# A lower bound from sets of anticommuting Pauli strings: the out-of-plane π electrons of isocyanic acid with its N–C–O angle at 80°

Isocyanic acid (CHNO, SMILES N=C=O), with its N–C–O angle set to 80°. Bond lengths in Å: N–C 1.19. We keep 4 electrons in 3 delocalized RHF/cc-pVDZ orbitals, named by their main parts, and freeze the other 18. Filled in the mean field: 1 = p(N) + p(C) + p(O), 2 = p(N) − p(O). Empty: 3 = p(N) − p(C).

H = Σ h_pq E_pq + ½ Σ (pq|rs) (E_pq E_rs − δ_qr E_ps), where E_pq = a†_p↑ a_q↑ + a†_p↓ a_q↓. It is defined by these rounded integrals, in units of 10 millihartree, with h_pq = h_qp and (pq|rs) = (qp|rs) = (rs|pq). Any others are zero.
h11 = −212, h22 = −178, h33 = −131, h12 = 7, h13 = −7, h23 = 1
(11|11) = 58, (11|22) = 47, (11|33) = 45, (22|22) = 53, (22|33) = 42, (33|33) = 57
(12|12) = 14, (13|13) = 7, (23|23) = 7
(11|12) = −10, (11|13) = 4, (11|23) = −4, (22|12) = 3, (22|13) = 5, (22|23) = 5, (33|12) = 2, (33|13) = −7, (33|23) = −2
(12|13) = −3, (12|23) = 8, (13|23) = 2

Proved bounds are rounded outwards, and the gaps between them come from the printed numbers. Means, estimates and other approximate numbers below are rounded one at a time, so a list of them can miss its exact total in the last digit, and one that shows as zero may just be small. The bounds and gains that are used to compare choices come from unrounded coefficients, so a proof with rounded ones can differ from them. Choices that are combined are tuned again together, so their gains do not simply add.

The aim is to bound the lowest energy E with two up and two down electrons from below, mainly by using which terms of H anticommute.

## Pauli strings

Give each spin orbital a qubit, and write a string as its 3 up qubits, a dot and its 3 down qubits. The Jordan–Wigner mapping turns an occupation into (1 − Z)/2, and a hop a†_p a_q + a†_q a_p into (XZ…ZX + YZ…ZY)/2, running from p to q. With fixed numbers of up and down electrons, exchanging X and Y in a half that has an even number of each, as all of ours do, leaves a string's mean unchanged, and so does exchanging the two halves, in a ground state that is even or odd under reversing all spins. So we may add up the coefficients of such equivalent strings, and later use whichever of them is convenient. Then E is the mean, in that ground state, of
−359 + 101.5 ZII·III + 73 IZI·III + 22.5 IIZ·III + 16.5 ZZI·III + 19 ZIZ·III + 14.5 ZII·ZII + 23.5 ZII·IZI + 22.5 ZII·IIZ + 17.5 IZZ·III + 13.25 IZI·IZI + 21 IZI·IIZ + 14.25 IIZ·IIZ + 9 XXI·III + 10 XXI·ZII − 3 XXI·IZI − 2 XXI·IIZ + 3 XIX·III − 15 XZX·III − 4 XZX·ZII − 5 XZX·IZI + 7 XZX·IIZ + ZXX·III + 4 IXX·ZII − 5 IXX·IZI + 2 IXX·IIZ + 14 XXI·XXI − 6 XXI·XZX + 16 XXI·IXX + 7 XZX·XZX + 4 XZX·IXX + 7 IXX·IXX

Each string P has P² = 1, so 1 ± P = (1 ± P)²/2 is a square. Bounding every string by itself gives E ≥ −359 − 483 = −842.

## A trial state

H is small enough to diagonalize numerically, so we use the ground state and its energy to choose a short trial state, allowing up to nine configurations and 36 determinants in all. For an upper bound, mix these configurations, where |↑↓2⟩ means a†_1↑ a†_2↓ a†_3↑ a†_3↓ acting on the vacuum, and so on:
φ1 = |220⟩
φ2 = |202⟩
φ3 = |022⟩
φ4 = |↑↓2⟩ − |↓↑2⟩
The determinant |220⟩ has the energy −2·212 − 2·178 + 58 + 53 + 4·47 − 2·14 = −509. By the Slater–Condon rules, the lower triangle of ⟨φi|H + 509|φj⟩ is
φ1: 0
φ2: 7, 104
φ3: 7, 14, 155
φ4: −4, −2, 24, 270
Take ψ = 50 φ1 − 3 φ2 − 2 φ3 + φ4. Then ⟨ψ|H + 509|ψ⟩ = −1990 and ⟨ψ|ψ⟩ = 2515, so E ≤ −509 − 1990/2515 ≤ −509.79.

## Using the numbers of electrons

A term c P wastes |c| + c ⟨P⟩, which we work out, like the later slacks and sums of squares, from unrounded means. In ψ, the strings with only Z waste about 209.7, because they can't all take their best signs at once, and the others waste 122.5. But the numbers of electrons are fixed, so
M↑ = 1 + ZII·III + IZI·III + IIZ·III
is zero. So we can add ½ (M B + B M) for any B, which is the product M B without the pairs of strings that anticommute. Each string in B adds its coefficient to all its products with a single Z, so it can reduce several of them at once. We can also subtract a product (1 ± P)(1 ± P′) of commuting strings, which is a square, and wastes little if one factor nearly vanishes in ψ. We let B have a constant, each single Z and each hop with a nonzero (pq|rr), and allow every product in which P and P′ are single Z, or are ZZ that share a Z. We expect good multiples to cancel the strings whose signs are wrong for ψ, and to leave large ones with the right sign, as the next step will need those. To find the multiples, we don't use ψ, but look ahead, and tune them for a high bound together with sets of anticommuting strings of any size, with a small penalty on the products. We keep those multiples throughout, though others may suit single strings or pairs better. With multiples that were tuned numerically, together with anticommuting sets, adding
M↑ (−20.75 − 8.25 ZII·III − 8.25 IZI·III − 0.25 IIZ·III − 12.5 III·ZII − 11 III·IZI − 10 III·IIZ − IXX·III − 9 III·XXI + 5 III·XZX + III·IXX)
and subtracting
2(1 + ZII·III)(1 + III·ZII) + 2.25(1 + IZI·III)(1 + III·IZI) + 4.25(1 − IIZ·III)(1 − III·IIZ)
leaves the constant −405 and these strings.

| string | coefficient | mean in ψ |
| --- | --- | --- |
| ZII·III | 56 | −1.00 |
| IZI·III | 28.5 | −0.99 |
| ZIZ·III | 10.5 | −0.99 |
| IZZ·III | 9 | −1.00 |
| XXI·ZII | 1 | 0.00 |
| XXI·IZI | −12 | 0.00 |
| XXI·IIZ | −11 | 0.00 |
| XIX·III | 3 | 0.00 |
| XZX·III | −10 | 0.00 |
| XZX·ZII | 1 | 0.00 |
| XZX·IIZ | 12 | 0.00 |
| IXX·ZII | 5 | 0.00 |
| IXX·IZI | −4 | 0.00 |
| IXX·IIZ | 3 | 0.00 |
| XXI·XXI | 14 | 0.01 |
| XXI·XZX | −6 | 0.00 |
| XXI·IXX | 16 | 0.00 |
| XZX·XZX | 7 | −0.08 |
| XZX·IXX | 4 | −0.04 |
| IXX·IXX | 7 | −0.12 |

The products waste about 0.1. Now the strings with only Z waste about 0.6 and the others 114.5, and bounding each by itself gives E ≥ −405 − 220 = −625.

## Pairs of anticommuting strings

Two strings anticommute when the number of places at which they have different letters, neither of them I, is odd. If all the strings in A = Σ c P anticommute with each other, their cross terms cancel and A² = Σ c². So for any r ≥ √(Σ c²), r + A ≥ (r + A)²/2r ≥ 0, and the whole set costs r in place of Σ |c|. We take r to be that root, rounded up. A small term x that joins a large term z then adds only about x²/2z. So we expect a string whose mean is small to do best with a partner that is large and already has the right sign. A large string can be divided among several sets, and it is best divided in proportion to the sizes of its partners.

Searching numerically through the 161 inequivalent pairs for the best bound, and then dropping any that add little, gives these.

| set | r | slack in ψ |
| --- | --- | --- |
| 13.3 ZII·III − 12 XXI·IZI | 17.92 | 4.68 |
| 12.1 ZII·III − 11 XXI·IIZ | 16.36 | 4.26 |
| 3.3 ZII·III + 3 YIY·III | 4.46 | 1.17 |
| 11 ZII·III − 10 XZX·III | 14.87 | 3.91 |
| 4.2 ZII·III + 3.8 XZX·IIZ | 5.67 | 1.49 |
| 9 IZZ·III + 8.2 XZX·IIZ | 12.18 | 3.22 |
| 3 IZI·III + 3 IYY·IIZ | 4.25 | 1.27 |
| 14.3 IZI·III + 14 YYI·XXI | 20.02 | 5.91 |
| −4 IYY·IZI − 6 XXI·XZX | 7.22 | 7.22 |
| 7.7 ZII·III + 7 YZY·YZY | 10.41 | 2.18 |
| 4.4 ZII·III + 4 XZX·IXX | 5.95 | 1.41 |
| 11.2 IZI·III + 11.1 IXX·YYI | 15.77 | 4.66 |
| 5 IYY·ZII + 4.9 IXX·YYI | 7.01 | 7.01 |
| 10.5 ZIZ·III + 7 IYY·IYY | 12.62 | 1.37 |

That leaves, outside any set,
XXI·ZII + XZX·ZII
whose sizes add up to 2, with a slack of about 2.00 in ψ.
Hence E ≥ −405 − 17.92 − 16.36 − 4.46 − 14.87 − 5.67 − 12.18 − 4.25 − 20.02 − 7.22 − 10.41 − 5.95 − 15.77 − 7.01 − 12.62 − 2 = −561.71.

## Larger sets

The same square shows that the means of anticommuting strings obey the uncertainty relation Σ ⟨P⟩² ≤ 1. The bound above, with its best shares, would be reached if each string had the mean −c/r of its set, or ±1 outside any set. A larger set can help only if those means break the relation. Repeat the numerical search, with sets of any size. Its result includes seven larger sets. The table has the three with the largest r, and for comparison four random sets, cut to their three largest strings. The last column is what each would add alone to the pairs' bound (computed, not proved).

| source | strings | means that reach the bound | their sum of squares | the same sum in ψ | gain |
| --- | --- | --- | --- | --- | --- |
| the search | ZII·III, XXI·IIZ, XZX·IIZ, YYI·XZX, YYI·IXX, YZY·YZY, YZY·IYY | −0.74, 0.67, −0.67, 0.83, −0.70, −0.67, −0.67 | 3.54 | 1.00 | 16.7 |
| the search | ZII·III, XXI·IZI, XZX·III, XXI·XXI, XXI·IYY | −0.74, 0.67, 0.67, −0.70, −0.70 | 2.44 | 0.99 | 11.7 |
| the search | IZI·III, XXI·IZI, IYY·IZI, YYI·XXI, YYI·IYY, IXX·YYI, IXX·IXX | −0.71, 0.67, 0.55, −0.70, −0.70, −0.70, −0.55 | 3.05 | 1.00 | 14.6 |
| random | ZII·III, XZX·III, XXI·XXI | −0.74, 0.67, −0.70 | 1.49 | 0.99 | 3.6 |
| random | IZI·III, YYI·IYY, IYY·XXI | −0.71, −0.70, −0.70 | 1.49 | 0.98 | 2.5 |
| random | XXI·IIZ, IIZ·XZX, IYY·YYI | 0.67, −0.67, −0.70 | 1.40 | 0.00 | 1.2 |
| random | YZY·XXI, IYY·XXI, IXX·IYY | 0.83, −0.70, −0.55 | 1.49 | 0.01 | 0.6 |

In full, that search gives these sets.

| set | r | slack in ψ |
| --- | --- | --- |
| 9 IZZ·III − 1.9 XXI·IIZ + 3 YIY·III − XXI·XZX + XXI·IXX | 9.78 | 0.81 |
| 25.8 ZII·III − 6.1 XXI·IZI − 10 XZX·III + 6.8 XXI·XXI + 3.1 XXI·IYY | 29.31 | 3.66 |
| 30.2 ZII·III − 6.5 XXI·IIZ + 12 XZX·IIZ − 3.4 YYI·XZX + 3.6 YYI·IXX + 7 YZY·YZY + 2.4 YZY·IYY | 34.32 | 3.56 |
| 12.1 IZI·III − 2.6 XXI·IIZ + 5 IYY·ZII − 1.3 YYI·XZX + 1.5 XXI·IXX + 1.5 IYY·XXI + IXX·XZX | 13.62 | 1.57 |
| 16.4 IZI·III − 3.9 XXI·IZI − 3.4 IYY·IZI + 4.3 YYI·XXI + 2 YYI·IYY + 2 IXX·YYI + 4.2 IXX·IXX | 18.44 | 1.70 |
| 7.9 ZIZ·III − 2 XXI·IZI + 3 IYY·IIZ + 2.2 XXI·XXI + YYI·IYY + 0.6 IYY·YZY + 2.1 IXX·IYY | 9.28 | 1.18 |
| 2.6 ZIZ·III + XXI·ZII − 0.6 IYY·IZI + 0.7 YYI·XXI − 0.3 XXI·XZX + 0.3 IXX·XXI + 0.7 IYY·IYY | 3.05 | 0.39 |

That leaves, outside any set,
XZX·ZII
whose sizes add up to 1, with a slack of about 1.00 in ψ.
Hence E ≥ −405 − 9.78 − 29.31 − 34.32 − 13.62 − 18.44 − 9.28 − 3.05 − 1 = −523.8.

## Result

So −523.80 ≤ E ≤ −509.79 is proved for this Hamiltonian. The window is 14.01 wide (about 140 millihartree). Diagonalizing in floating point gives E ≈ −509.92, which isn't part of the proof.

# The same method for the out-of-plane π electrons of isocyanic acid with its N–C–O angle at 120°

Isocyanic acid (CHNO, SMILES N=C=O), with its N–C–O angle set to 120°. Bond lengths in Å: N–C 1.19; C–O 1.15. We keep 4 electrons in 3 delocalized RHF/cc-pVDZ orbitals, named by their main parts, and freeze the other 18. Filled in the mean field: 1 = p(N) + p(C) + p(O), 2 = p(N) − p(O). Empty: 3 = p(N) − p(C) + p(O). Only the repulsion integrals that round to at least 20 millihartree in size are kept, and the mean field of the others is included in h.

H = Σ h_pq E_pq + ½ Σ (pq|rs) (E_pq E_rs − δ_qr E_ps), where E_pq = a†_p↑ a_q↑ + a†_p↓ a_q↓. It is defined by these rounded integrals, in units of 10 millihartree, with h_pq = h_qp and (pq|rs) = (qp|rs) = (rs|pq). Any others are zero.
h11 = −188, h22 = −164, h33 = −133, h12 = 6, h13 = 1, h23 = 5
(11|11) = 50, (11|22) = 44, (11|33) = 48, (22|22) = 48, (22|33) = 44, (33|33) = 53
(12|12) = 15, (13|13) = 10, (23|23) = 10
(11|12) = −7, (11|23) = −6, (22|12) = 2, (22|13) = 5, (22|23) = 3, (33|13) = −5
(12|13) = −4, (12|23) = 11

The aim is to bound the lowest energy E with two up and two down electrons from below, mainly by using which terms of H anticommute.

## Pauli strings

Give each spin orbital a qubit, and write a string as its 3 up qubits, a dot and its 3 down qubits. With fixed numbers of up and down electrons, exchanging X and Y in a half that has an even number of each, as all of ours do, leaves a string's mean unchanged, and so does exchanging the two halves, in a ground state that is even or odd under reversing all spins. So we may add up the coefficients of such equivalent strings, and later use whichever of them is convenient. Then E is the mean, in that ground state, of
−328.75 + 83.5 ZII·III + 64.5 IZI·III + 24.5 IIZ·III + 14.5 ZZI·III + 19 ZIZ·III + 12.5 ZII·ZII + 22 ZII·IZI + 24 ZII·IIZ + 17 IZZ·III + 12 IZI·IZI + 22 IZI·IIZ + 13.25 IIZ·IIZ + 7 XXI·III + 7 XXI·ZII − 2 XXI·IZI + 6 XIX·III − 4 XZX·III − 5 XZX·IZI + 5 XZX·IIZ + 5 IXX·III + 2 ZXX·III + 6 IXX·ZII − 3 IXX·IZI + 15 XXI·XXI − 8 XXI·XZX + 22 XXI·IXX + 10 XZX·XZX + 10 IXX·IXX

Bounding every string by itself gives E ≥ −328.75 − 445.75 = −774.5.

## A trial state

H is small enough to diagonalize numerically, so we use the ground state and its energy to choose a short trial state, allowing up to nine configurations and 36 determinants in all. For an upper bound, mix these configurations, where |220⟩ means a†_1↑ a†_1↓ a†_2↑ a†_2↓ acting on the vacuum, and so on:
φ1 = |220⟩
φ2 = |202⟩
φ3 = |022⟩
The determinant |220⟩ has the energy −2·188 − 2·164 + 50 + 48 + 4·44 − 2·15 = −460. By the Slater–Condon rules, the lower triangle of ⟨φi|H + 460|φj⟩ is
φ1: 0
φ2: 10, 93
φ3: 10, 15, 123
Take ψ = 20 φ1 − 2 φ2 − φ3. Then ⟨ψ|H + 460|ψ⟩ = −645 and ⟨ψ|ψ⟩ = 405, so E ≤ −460 − 645/405 ≤ −461.59.

## Using the numbers of electrons

A term c P wastes |c| + c ⟨P⟩, which we work out, like the later slacks and sums of squares, from unrounded means. In ψ, the strings with only Z waste about 198.7, because they can't all take their best signs at once, and the others waste 114.2. But the numbers of electrons are fixed, so
M↑ = 1 + ZII·III + IZI·III + IIZ·III
is zero. So we can add ½ (M B + B M) for any B, which is the product M B without the pairs of strings that anticommute. With multiples that were tuned numerically, together with anticommuting sets, adding
M↑ (−14.5 − 12.25 ZII·III − 2.25 IZI·III − 0.5 IIZ·III − 12 III·ZII − 10 III·IZI − 12 III·IIZ − 2 IXX·III)
and subtracting
0.5(1 + ZII·III)(1 + III·ZII) + 2(1 + IZI·III)(1 + III·IZI) + 1.25(1 − IIZ·III)(1 − III·IIZ)
leaves the constant −362 and these strings.

| string | coefficient | mean in ψ |
| --- | --- | --- |
| ZII·III | 43.75 | −1.00 |
| IZI·III | 33.75 | −0.98 |
| ZIZ·III | 6.25 | −0.98 |
| IZZ·III | 14.25 | −1.00 |
| XXI·III | 7 | 0.00 |
| XXI·ZII | 7 | 0.00 |
| XXI·IZI | −2 | 0.00 |
| XIX·III | 6 | 0.00 |
| XZX·III | −4 | 0.00 |
| XZX·IZI | −5 | 0.00 |
| XZX·IIZ | 5 | 0.00 |
| IXX·III | 3 | 0.00 |
| IXX·ZII | 6 | 0.00 |
| IXX·IZI | −3 | 0.00 |
| XXI·XXI | 15 | 0.01 |
| XXI·XZX | −8 | 0.00 |
| XXI·IXX | 22 | 0.00 |
| XZX·XZX | 10 | −0.10 |
| IXX·IXX | 10 | −0.20 |

The products waste about 0.1. Now the strings with only Z waste about 1.1 and the others 110.2, and bounding each by itself gives E ≥ −362 − 211 = −573.

## Pairs of anticommuting strings

Searching numerically through the 138 inequivalent pairs for the best bound, and then dropping any that add little, gives these.

| set | r | slack in ψ |
| --- | --- | --- |
| 8.3 ZII·III + 7 XXI·III | 10.86 | 2.60 |
| 8.3 ZII·III + 7 XXI·ZII | 10.86 | 2.60 |
| 7.1 ZII·III + 6 YIY·III | 9.3 | 2.24 |
| 4.7 ZII·III − 4 XZX·III | 6.18 | 1.50 |
| 5.9 ZII·III − 5 XZX·IZI | 7.74 | 1.87 |
| 3.2 IYY·ZII − 3 IZI·IYY | 4.39 | 4.39 |
| 13.2 IZI·III + 12.4 XXI·XXI | 18.12 | 5.30 |
| 2.8 IYY·ZII + 2.6 YYI·XXI | 3.83 | 3.86 |
| 3 IYY·III + 2.8 XXI·IYY | 4.11 | 4.11 |
| 9.45 ZII·III − 8 XZX·XXI | 12.39 | 2.99 |
| 14.25 IZZ·III + 10 XZX·XZX | 17.41 | 2.24 |
| 20.55 IZI·III + 19.2 IYY·XXI | 28.13 | 7.99 |
| 6.25 ZIZ·III + 5.6 IYY·IYY | 8.4 | 1.17 |
| 5 XZX·IIZ + 4.4 IYY·IYY | 6.67 | 5.80 |

That leaves, outside any set,
−2 XXI·IZI
whose sizes add up to 2, with a slack of about 2.00 in ψ.
Hence E ≥ −362 − 10.86 − 10.86 − 9.3 − 6.18 − 7.74 − 4.39 − 18.12 − 3.83 − 4.11 − 12.39 − 17.41 − 28.13 − 8.4 − 6.67 − 2 = −512.39.

## Larger sets

Repeat the numerical search, with sets of any size. Its result includes eight larger sets. The table has the three with the largest r, and for comparison four random sets, cut to their three largest strings. The last column is what each would add alone to the pairs' bound (computed, not proved).

| source | strings | means that reach the bound | their sum of squares | the same sum in ψ | gain |
| --- | --- | --- | --- | --- | --- |
| the search | IZI·III, XXI·ZII, IYY·IZI, YYI·XXI, XXI·XZX, IXX·XXI, IYY·IYY | −0.73, −0.65, 0.68, −0.68, 0.65, −0.68, −0.66 | 3.21 | 1.00 | 17.1 |
| the search | ZII·III, XXI·ZII, XZX·IIZ, XXI·XXI, YYI·XZX, YZY·XZX | −0.76, −0.65, −0.75, −0.68, 0.65, −0.57 | 2.77 | 1.00 | 11.6 |
| the search | IZZ·III, XXI·IZI, XZX·IZI, YYI·XXI, YYI·IYY, YZY·YYI | −0.82, 1.00, 0.65, −0.68, −0.68, 0.65 | 3.44 | 0.99 | 7.7 |
| random | ZII·III, YYI·XZX, YZY·YZY | −0.76, 0.65, −0.57 | 1.33 | 1.00 | 1.4 |
| random | IZZ·III, XXI·XXI, XXI·XZX | −0.82, −0.68, 0.65 | 1.55 | 0.99 | 1.7 |
| random | IZZ·III, YYI·IXX, XZX·XZX | −0.82, −0.68, −0.57 | 1.47 | 1.00 | 3.7 |
| random | IZI·XZX, YYI·YYI, IXX·IYY | 0.65, −0.68, −0.66 | 1.33 | 0.04 | 0.6 |

In full, that search gives these sets.

| set | r | slack in ψ |
| --- | --- | --- |
| 12.5 ZII·III + 3.3 XXI·III + 6 YIY·III | 14.26 | 1.82 |
| 8.3 ZII·III + 2.3 XXI·III − 4 XZX·III | 9.5 | 1.24 |
| 4.65 ZIZ·III + 1.4 XXI·III + 3 IYY·III | 5.71 | 1.15 |
| 14.25 IZZ·III − 2 XXI·IZI − 5 XZX·IZI + 2.9 YYI·XXI + 6.2 YYI·IYY − 1.6 YZY·YYI | 16.78 | 2.63 |
| 22.95 ZII·III + 2.6 XXI·ZII + 5 XZX·IIZ + 4.6 XXI·XXI − 2.4 YYI·XZX + 10 YZY·XZX | 26.18 | 2.40 |
| 11.3 IZI·III + 1.4 XXI·ZII + 5.3 IYY·ZII + 2.4 YYI·XXI − 1.3 YYI·XZX + 5.1 IXX·YYI | 13.83 | 2.78 |
| 1.6 ZIZ·III + 0.2 XXI·ZII + 0.7 IYY·ZII + 0.3 YYI·XXI − 0.2 YYI·XZX + 0.7 IXX·YYI | 1.93 | 0.36 |
| 22.45 IZI·III + 2.8 XXI·ZII − 3 IYY·IZI + 4.8 YYI·XXI − 2.5 XXI·XZX + 10 IXX·XXI + 10 IYY·IYY | 27.39 | 3.46 |

Hence E ≥ −362 − 14.26 − 9.5 − 5.71 − 16.78 − 26.18 − 13.83 − 1.93 − 27.39 = −477.58.

## Result

So −477.58 ≤ E ≤ −461.59 is proved for this Hamiltonian. The window is 15.99 wide (about 160 millihartree). Diagonalizing in floating point gives E ≈ −461.69, which isn't part of the proof.

# The same method for the out-of-plane π electrons of isocyanic acid with its N–C–O angle at 180°

Isocyanic acid (CHNO, SMILES N=C=O), with its N–C–O angle set to 180°. Bond lengths in Å: N–C 1.19; C–O 1.15. We keep 4 electrons in 3 delocalized RHF/cc-pVDZ orbitals, named by their main parts, and freeze the other 18. Filled in the mean field: 1 = p(N) + p(C) + p(O), 2 = p(N) − p(O). Empty: 3 = p(N) − p(C) + p(O). Only the repulsion integrals that round to at least 20 millihartree in size are kept, and the mean field of the others is included in h.

H = Σ h_pq E_pq + ½ Σ (pq|rs) (E_pq E_rs − δ_qr E_ps), where E_pq = a†_p↑ a_q↑ + a†_p↓ a_q↓. It is defined by these rounded integrals, in units of 10 millihartree, with h_pq = h_qp and (pq|rs) = (qp|rs) = (rs|pq). Any others are zero.
h11 = −185, h22 = −161, h33 = −131, h12 = 5, h13 = 3, h23 = 6
(11|11) = 50, (11|22) = 42, (11|33) = 48, (22|22) = 47, (22|33) = 45, (33|33) = 53
(12|12) = 15, (13|13) = 10, (23|23) = 11
(11|12) = −8, (11|23) = −7, (22|12) = 3, (22|13) = 4, (22|23) = 4, (33|13) = −5
(12|13) = −4, (12|23) = 11

The aim is to bound the lowest energy E with two up and two down electrons from below, mainly by using which terms of H anticommute.

## Pauli strings

Give each spin orbital a qubit, and write a string as its 3 up qubits, a dot and its 3 down qubits. With fixed numbers of up and down electrons, exchanging X and Y in a half that has an even number of each, as all of ours do, leaves a string's mean unchanged, and so does exchanging the two halves, in a ground state that is even or odd under reversing all spins. So we may add up the coefficients of such equivalent strings, and later use whichever of them is convenient. Then E is the mean, in that ground state, of
−322.5 + 82.5 ZII·III + 63.5 IZI·III + 22 IIZ·III + 13.5 ZZI·III + 19 ZIZ·III + 12.5 ZII·ZII + 21 ZII·IZI + 24 ZII·IIZ + 17 IZZ·III + 11.75 IZI·IZI + 22.5 IZI·IIZ + 13.25 IIZ·IIZ + 5 XXI·III + 8 XXI·ZII − 3 XXI·IZI + 7 XIX·III − 2 XZX·III − 4 XZX·IZI + 5 XZX·IIZ + 6 IXX·III + 3 ZXX·III + 7 IXX·ZII − 4 IXX·IZI + 15 XXI·XXI − 8 XXI·XZX + 22 XXI·IXX + 10 XZX·XZX + 11 IXX·IXX

Bounding every string by itself gives E ≥ −322.5 − 442.5 = −765.

## A trial state

H is small enough to diagonalize numerically, so we use the ground state and its energy to choose a short trial state, allowing up to nine configurations and 36 determinants in all. For an upper bound, mix these configurations, where |220⟩ means a†_1↑ a†_1↓ a†_2↑ a†_2↓ acting on the vacuum, and so on:
φ1 = |220⟩
φ2 = |202⟩
φ3 = |022⟩
The determinant |220⟩ has the energy −2·185 − 2·161 + 50 + 47 + 4·42 − 2·15 = −457. By the Slater–Condon rules, the lower triangle of ⟨φi|H + 457|φj⟩ is
φ1: 0
φ2: 11, 100
φ3: 10, 15, 131
Take ψ = 20 φ1 − 2 φ2 − φ3. Then ⟨ψ|H + 457|ψ⟩ = −689 and ⟨ψ|ψ⟩ = 405, so E ≤ −457 − 689/405 ≤ −458.70.

## Using the numbers of electrons

A term c P wastes |c| + c ⟨P⟩, which we work out, like the later slacks and sums of squares, from unrounded means. In ψ, the strings with only Z waste about 189.3, because they can't all take their best signs at once, and the others waste 117.0. But the numbers of electrons are fixed, so
M↑ = 1 + ZII·III + IZI·III + IIZ·III
is zero. So we can add ½ (M B + B M) for any B, which is the product M B without the pairs of strings that anticommute. With multiples that were tuned numerically, together with anticommuting sets, adding
M↑ (−9.75 − 12.5 ZII·III − IZI·III − 0.5 IIZ·III − 11.25 III·ZII − 9.75 III·IZI − 12.75 III·IIZ − 3 IXX·III)
and subtracting
1.25(1 + ZII·III)(1 + III·ZII) + 2(1 + IZI·III)(1 + III·IZI) + 0.5(1 − IIZ·III)(1 − III·IIZ)
leaves the constant −350 and these strings.

| string | coefficient | mean in ψ |
| --- | --- | --- |
| ZII·III | 46.5 | −1.00 |
| IZI·III | 39 | −0.98 |
| ZIZ·III | 6 | −0.98 |
| IZZ·III | 15.5 | −1.00 |
| XXI·III | 5 | 0.00 |
| XXI·ZII | 8 | 0.00 |
| XXI·IZI | −3 | 0.00 |
| XIX·III | 7 | 0.00 |
| XZX·III | −2 | 0.00 |
| XZX·IZI | −4 | 0.00 |
| XZX·IIZ | 5 | 0.00 |
| IXX·III | 3 | 0.00 |
| IXX·ZII | 7 | 0.00 |
| IXX·IZI | −4 | 0.00 |
| XXI·XXI | 15 | 0.01 |
| XXI·XZX | −8 | 0.00 |
| XXI·IXX | 22 | 0.00 |
| XZX·XZX | 10 | −0.10 |
| IXX·IXX | 11 | −0.20 |

The products waste about 0.1. Now the strings with only Z waste about 1.2 and the others 111.0, and bounding each by itself gives E ≥ −350 − 221 = −571.

## Pairs of anticommuting strings

Searching numerically through the 138 inequivalent pairs for the best bound, and then dropping any that add little, gives these.

| set | r | slack in ψ |
| --- | --- | --- |
| 4.3 IZZ·III + 5 XXI·III | 6.6 | 2.32 |
| 9.4 ZII·III + 8 XXI·ZII | 12.35 | 3.00 |
| 2.6 IZZ·III − 3 XXI·IZI | 3.97 | 1.38 |
| 8.3 ZII·III + 7 YIY·III | 10.86 | 2.60 |
| 4.7 ZII·III − 4 XZX·IZI | 6.18 | 1.50 |
| 8.3 IZI·III + 7 IYY·ZII | 10.86 | 2.72 |
| 4.7 IZI·III − 4 IYY·IZI | 6.18 | 1.57 |
| 17.7 ZII·III + 15 XXI·XXI | 23.21 | 5.75 |
| 3 IYY·III − 2.5 XXI·XZX | 3.91 | 3.91 |
| 6.4 ZII·III − 5.5 XZX·XXI | 8.44 | 2.07 |
| 8.6 IZZ·III + 10 XZX·XZX | 13.19 | 3.64 |
| 26 IZI·III + 22 IYY·XXI | 34.06 | 8.57 |
| 6 ZIZ·III + 6 IYY·IYY | 8.49 | 1.42 |
| 5 XZX·IIZ + 5 IYY·IYY | 7.08 | 6.09 |

That leaves, outside any set,
−2 XZX·III
whose sizes add up to 2, with a slack of about 2.00 in ψ.
Hence E ≥ −350 − 6.6 − 12.35 − 3.97 − 10.86 − 6.18 − 10.86 − 6.18 − 23.21 − 3.91 − 8.44 − 13.19 − 34.06 − 8.49 − 7.08 − 2 = −507.38.

## Larger sets

Repeat the numerical search, with sets of any size. Its result includes seven larger sets. The table has the three with the largest r, and for comparison four random sets, cut to their three largest strings. The last column is what each would add alone to the pairs' bound (computed, not proved).

| source | strings | means that reach the bound | their sum of squares | the same sum in ψ | gain |
| --- | --- | --- | --- | --- | --- |
| the search | ZII·III, XXI·ZII, XZX·IIZ, XXI·XXI, YYI·XZX, YZY·XZX | −0.76, −0.65, −0.71, −0.65, 0.65, −0.76 | 2.91 | 1.00 | 14.4 |
| the search | IZI·III, XXI·ZII, IYY·IZI, YYI·XXI, XXI·XZX, IXX·XXI, IYY·IYY | −0.76, −0.65, 0.65, −0.65, 0.65, −0.65, −0.71 | 3.17 | 1.00 | 15.7 |
| the search | ZII·III, XXI·III, YIY·III | −0.76, −0.76, −0.65 | 1.57 | 0.99 | 2.5 |
| random | ZII·III, YYI·XXI, YZY·YZY | −0.76, −0.65, −0.76 | 1.57 | 1.00 | 4.3 |
| random | IZZ·III, XXI·ZII, XXI·XXI | −0.65, −0.65, −0.65 | 1.26 | 0.99 | 0.4 |
| random | IZZ·III, YYI·IXX, XZX·XZX | −0.65, −0.65, −0.76 | 1.42 | 1.00 | 2.6 |
| random | IYY·IZI, YYI·YYI, IXX·IYY | 0.65, −0.65, −0.71 | 1.34 | 0.04 | 0.6 |

In full, that search gives these sets.

| set | r | slack in ψ |
| --- | --- | --- |
| 18.8 ZII·III + 5 XXI·III + 7 YIY·III | 20.68 | 1.97 |
| 3.8 IZZ·III + 0.4 XXI·ZII − 2 XZX·III + 0.6 XXI·XXI − 0.4 XXI·XZX | 4.38 | 0.60 |
| 6 ZIZ·III − 1.1 XXI·IZI + 3 IYY·III + 1.1 XXI·XXI + 2.4 XXI·IYY | 7.3 | 1.43 |
| 11.7 IZZ·III − 1.9 XXI·IZI − 4 XZX·IZI + 2 YYI·XXI + 4.4 YYI·IYY − 1.1 YZY·YYI | 13.46 | 1.84 |
| 27.7 ZII·III + 3 XXI·ZII + 5 XZX·IIZ + 4.4 XXI·XXI − 2.5 YYI·XZX + 10 YZY·XZX | 30.45 | 1.94 |
| 14.6 IZI·III + 1.7 XXI·ZII + 7 IYY·ZII + 2.6 YYI·XXI − 1.5 YYI·XZX + 5.7 IXX·YYI | 17.51 | 3.22 |
| 24.4 IZI·III + 2.9 XXI·ZII − 4 IYY·IZI + 4.3 YYI·XXI − 2.5 XXI·XZX + 9.5 IXX·XXI + 11 IYY·IYY | 29.26 | 3.21 |

Hence E ≥ −350 − 20.68 − 4.38 − 7.3 − 13.46 − 30.45 − 17.51 − 29.26 = −473.04.

## Result

So −473.04 ≤ E ≤ −458.70 is proved for this Hamiltonian. The window is 14.34 wide (about 143 millihartree). Diagonalizing in floating point gives E ≈ −458.78, which isn't part of the proof.